The ground-state spin of spins 2 on a triakis octahedron

All 14 sites have spin s = 2. H = Σ J Sᵢ·Sⱼ over 36 bonds:
J = 1 on the path 1–2–…–13, 1–4, 1–12, 2–4, 2–6, 2–7, 2–8, 2–12, 2–14, 3–6, 4–6, 4–10, 4–12, 4–13, 5–10, 6–8, 6–9, 6–10, 8–10, 8–11, 8–12, 8–14, 10–12, 10–13, 12–14
Without diagonalizing, which total spin from 0 to 28 has the least energy E(S)? M is the total Sᶻ.

Bounds are rounded outwards (lower ones down, upper ones up). Differences and the percentage come from the printed bounds.

Lieb–Mattis fails on the loop 1–2–4–1, with its 3 antiferromagnetic bonds. A best collinear state turns 2, 4, 8, 10 down and frustrates 12 bonds, for an energy −144 + 2×48 = −48 and |M| = 12. Others tie with it at |M| = 0, 4 and 8.

S(A) sums the spins on the sites A, and a ⊗ b → c gives the sizes of two spins and of their sum. In a coupled state Sᵢ acts as gᵢS(A) (projection theorem), with g = 1 at first. Joining A to B adds the energy K times the product S(A)·S(B), where K = Σ J gᵢgⱼ over the bonds between them:
  Align S(1,3,5,13) to 8: g = 1/4.
  Align S(2,10) to 4: g = 1/2.
  Align S(6,12) to 4: g = 1/2.
  Align S(7,9,11,14) to 8: g = 1/4.
  S(7,9,11,14) with S₈, 8 ⊗ 2 → 6: product (42 − 72 − 6)/2 = −18, K = 4×1×(1/4) = 1, energy −18; g scales by (72 − 18)/42 = 9/7 and −2/7.
  S(1,3,5,13) with S₄, 8 ⊗ 2 → 6: product (42 − 72 − 6)/2 = −18, K = 4×1×(1/4) = 1, energy −18; g scales by (72 − 18)/42 = 9/7 and −2/7.
  S(2,10) with S(6,12), 4 ⊗ 4 → 4: product (20 − 20 − 20)/2 = −10, K = 4×1×(1/2)×(1/2) = 1, energy −10; g scales by 1/2 and 1/2.
  S(1,3,4,5,13) with S(7,8,9,11,14), 6 ⊗ 6 → 12: product (156 − 42 − 42)/2 = 36, K = 0, energy 0; g scales by 1/2 and 1/2.
  S(1,3,4,5,7,8,9,11,13,14) with S(2,6,10,12), 12 ⊗ 4 → 8: product (72 − 156 − 20)/2 = −52, K = 16×1×(9/56)×(1/4) + 8×1×(−1/7)×(1/4) = 5/14, energy −130/7.
So min E ≤ −2×18 − 10 − 130/7 = −452/7, with S = 8. A matrix-product state certifies E(6) ≤ −68.27. Any sector with a lower bound above that is out.

Split H − 8M into solvable pieces and their symmetry images, whose minima add up to a lower bound. M′ is a piece's own M:
  (1/3) S₂·S(1,7) − (4/3)M′ is least at 2 ⊗ 4 → 3: (1/3)×(−7) − (4/3)×3 = −19/3 [12 images]
  (1/18) S₂·S(1,3,7) − (1/3)M′ is least at 2 ⊗ 6 → 5: (1/18)×(−9) − (1/3)×5 = −13/6 [24 images]
  (1/4) S(1,2,4,12)² − M′ is least at spin 1: (1/4)×2 − 1×1 = −1/2 [8 images]
Bonds in several pieces get their full J: 1/2 + 1/3 + 3×1/18 = 1 on 1–2; 2×1/2 = 1 on 2–4 (and bonds equivalent by symmetry). The pieces' fields total 3×4/3 + 1 + 9×1/3 = 8 on 1, 3, 5, 7, 9, 11, 13, 14; 2×4/3 + 4×1 + 4×1/3 = 8 on 2, 4, 6, 8, 10, 12. Subtract the squares' s(s+1) terms, 48. The sum is −12×19/3 − 24×13/6 − 8×1/2 − 48 = −180, so at M = S, E(S) ≥ −180 + 8S. That reaches −68.27 at S ≈ 13.97, and excludes S ≥ 14.

A moment bound minimizes ⟨H⟩ requiring only ⟨O†O⟩ ≥ 0 for spin polynomials O of a given degree (at degree 3, scalars and vectors on connected sites), and that S² acts as S(S+1) in the moments used. Optimality adds two facts about a sector's lowest state: ⟨[H, Sᵢ·Sⱼ×Sₖ]⟩ = 0, and ⟨[O, [H, O]]⟩ ≥ 0 for O = Σ c Sᵢ·Sⱼ. Certified bounds on E(S) (costs are for S = 6), with a dash where one wasn't run:
S | multiplets | degree 1 (7 moments, <0.1 s) ≥ | degree 2 (145, 0.2 s) ≥ | + optimality (145, 0.3 s) ≥ | + degree 3 (1394, 9 s) ≥ | trial ≤
0 | 7,687,615 | −83.139 | −68.374 | −68.070 | – | –
1 | 2.2×10⁷ | −83.221 | −68.663 | −68.334 | – | −65.716
2 | 3.5×10⁷ | −83.375 | −69.235 | −68.830 | −67.692 | –
3 | 4.4×10⁷ | −83.582 | −69.903 | −69.485 | −68.253 | –
4 | 5.0×10⁷ | −83.803 | −70.569 | −70.191 | −68.912 | −67.207
5 | 5.1×10⁷ | −83.971 | −71.048 | −70.706 | −69.435 | −67.788
6 | 5.0×10⁷ | −84.001 | −71.159 | −70.800 | −69.552 | −68.270
7 | 4.5×10⁷ | −84.001 | −70.769 | −70.417 | −69.217 | −68.151
8 | 3.9×10⁷ | −84.001 | −69.809 | −69.500 | −68.364 | −67.596
9 | 3.2×10⁷ | −84.001 | −68.167 | – | – | –
10 | 2.5×10⁷ | −83.762 | −65.735 | – | – | –
11 | 1.9×10⁷ | −82.570 | −62.460 | – | – | –
12 | 1.3×10⁷ | −80.377 | −58.299 | – | – | –
13 | 8,893,560 | −77.182 | −53.221 | – | – | –
The spins not listed are already excluded.

Degree 1 removes none; degree 2 removes S = 9 to 13; optimality removes S = 0; degree 3 removes S = 2 and 3. E(6) is enclosed to 1.282 (1.9% of 68.27). The bounds don't decide among S = 1 and 4 to 8. The trial energy for S = 7 is 0.119 above that for 6, and E(7) is enclosed to 1.066.

Uncertified mean ⟨Sᶻᵢ⟩ at M = S = 6 in the last relaxation (trial state in brackets): 1.48 (1.56) on {1,3,5,7,9,11,13,14}, −0.98 (−1.08) on {2,4,6,8,10,12}. Over all sites they add up to M, apart from rounding.